25 particles with the Gaussian core exp(−2r²) in a periodic 2D cell

25 identical classical particles lie in a periodic cell of area 25, which is a 60° rhombus. They and their images interact by v(r) = exp(−2r²). Enclose e₀, the least value of the energy per particle e.

Bounds, including the one on the difference from the infinite crystal, are rounded outwards (lower ones down, upper ones up). Gaps come from the printed bounds.

The edges are 5.373, 5.373, and the wave exp(2πik·x) with indices (n₁ n₂) has k² = q/21.651, where q = n₁² + n₂² − n₁n₂. Take Ewald's split v = s + w with w = v and s = 0, as this Gaussian is wide, and let a hat denote the Fourier transform. Then e = b + ½ Σ s(r) + ½ Σ m ŵ(k). The first sum is over a particle's partners and images, averaged over particles, and the second over k ≠ 0, with m = |Σ exp(2πik·x)|²/625. The constant is b = [ŵ(0) − w(0)]/2 = 0.285398163. Both sums are nonnegative, so e₀ ≥ 0.2853.

A Bravais lattice fits if its reciprocal basis has integer indices with determinant ±25. The best found are:
basis | q | first three r (partners) | ½ Σ m ŵ | e, at most
(5 0) (0 5) | 25, 25 | 1.075 (6), 1.861 (6), 2.149 (6) | 0.01579578 | 0.30119395
(1 5) (5 0) | 21, 25 | 0.985 (2), 1.075 (2), 1.197 (2) | 0.01971 | 0.30511
(3 5) (5 0) | 19, 25 | 0.937 (2), 1.075 (2), 1.342 (2) | 0.0262 | 0.3116
(1 4) (7 3) | 13, 37 | 0.775 (2), 1.307 (2), 1.409 (2) | 0.0816 | 0.3670
None of 304 numerical descents beats the first.

Following Delsarte and Yudin, move a function g(x) = Σ g_k cos(2πk·x)/25 from the first sum to the second. Both stay nonnegative if g lies below s summed over images and g_k ≥ −ŵ(k), and the bound rises by [g₀ − g(0)]/2. Linear programs find g, and Taylor bounds on boxes prove the inequality. Gaps are relative to the 0.0158 between b and the upper bound. Unused waves have g_k = 0, so their ½ Σ m ŵ is dropped, which is listed for the best trial on the same scale. The relaxed (dual) optimum can give an unused wave an impossible m ≤ −0.002, and the first with k² < 5.5 is named.
q up to | waves | lower bound | gap | dropped | violated | seconds
7 | 30 | no gain | – | 100% | m(11 10) = −0.016 | 0.04
13 | 54 | no gain | – | 100% | m(11 10) = −0.010 | 0.04
21 | 84 | no gain | – | 100% | m(7 4) = −0.056 | 0.09
48 | 168 | 0.30119368 | 0.0017% | under 0.1% | – | 0.2 (second of two passes)
So 0.30119368 ≤ e₀ ≤ 0.30119395. The smallest gaps also reflect the solver's tolerance, which tightens from row to row.

Some waves of the best certificate, with m averaged over those related by symmetry (uncertified; 0 means zero within the solvers' tolerance):
indices | number | q | k | ŵ | ŵ + g_k | m, relaxed | m, trial
(1 1) | 6 | 1 | 0.215 | 1.25 | 1.10 | 0 | 0
(2 1) | 6 | 3 | 0.372 | 0.793 | 0.673 | 0 | 0
(2 2) | 6 | 4 | 0.430 | 0.631 | 0.523 | 0 | 0
(3 2) | 12 | 7 | 0.569 | 0.319 | 0.239 | 0 | 0
(3 3) | 6 | 9 | 0.645 | 0.202 | 0.138 | 0 | 0
(4 2) | 6 | 12 | 0.744 | 0.102 | 0.0558 | 0 | 0
(4 3) | 12 | 13 | 0.775 | 0.0811 | 0.0402 | 0 | 0
(4 4) | 6 | 16 | 0.860 | 0.0410 | 0.0127 | 0 | 0
(5 3) | 12 | 19 | 0.937 | 0.0207 | 0.00273 | 0 | 0
(5 4) | 12 | 21 | 0.985 | 0.0131 | 1.1×10⁻⁶ | 0 | 0
(5 5) | 6 | 25 | 1.075 | 0.00527 | 0 | 1 | 1
(6 3) | 6 | 27 | 1.117 | 0.00334 | 3.3×10⁻⁷ | 0 | 0
(6 4) | 12 | 28 | 1.137 | 0.00266 | 6.7×10⁻⁷ | 0 | 0
(6 5) | 12 | 31 | 1.197 | 0.00134 | 0.00092 | 0 | 0
(6 6) | 6 | 36 | 1.289 | 0.000429 | 0.00074 | 0 | 0
(7 4) | 12 | 37 | 1.307 | 0.000342 | 0.0011 | 0 | 0

The infinite triangular crystal has e = 0.301193943. The trial matches that, and nothing in this cell is more than 2.7×10⁻⁷ lower.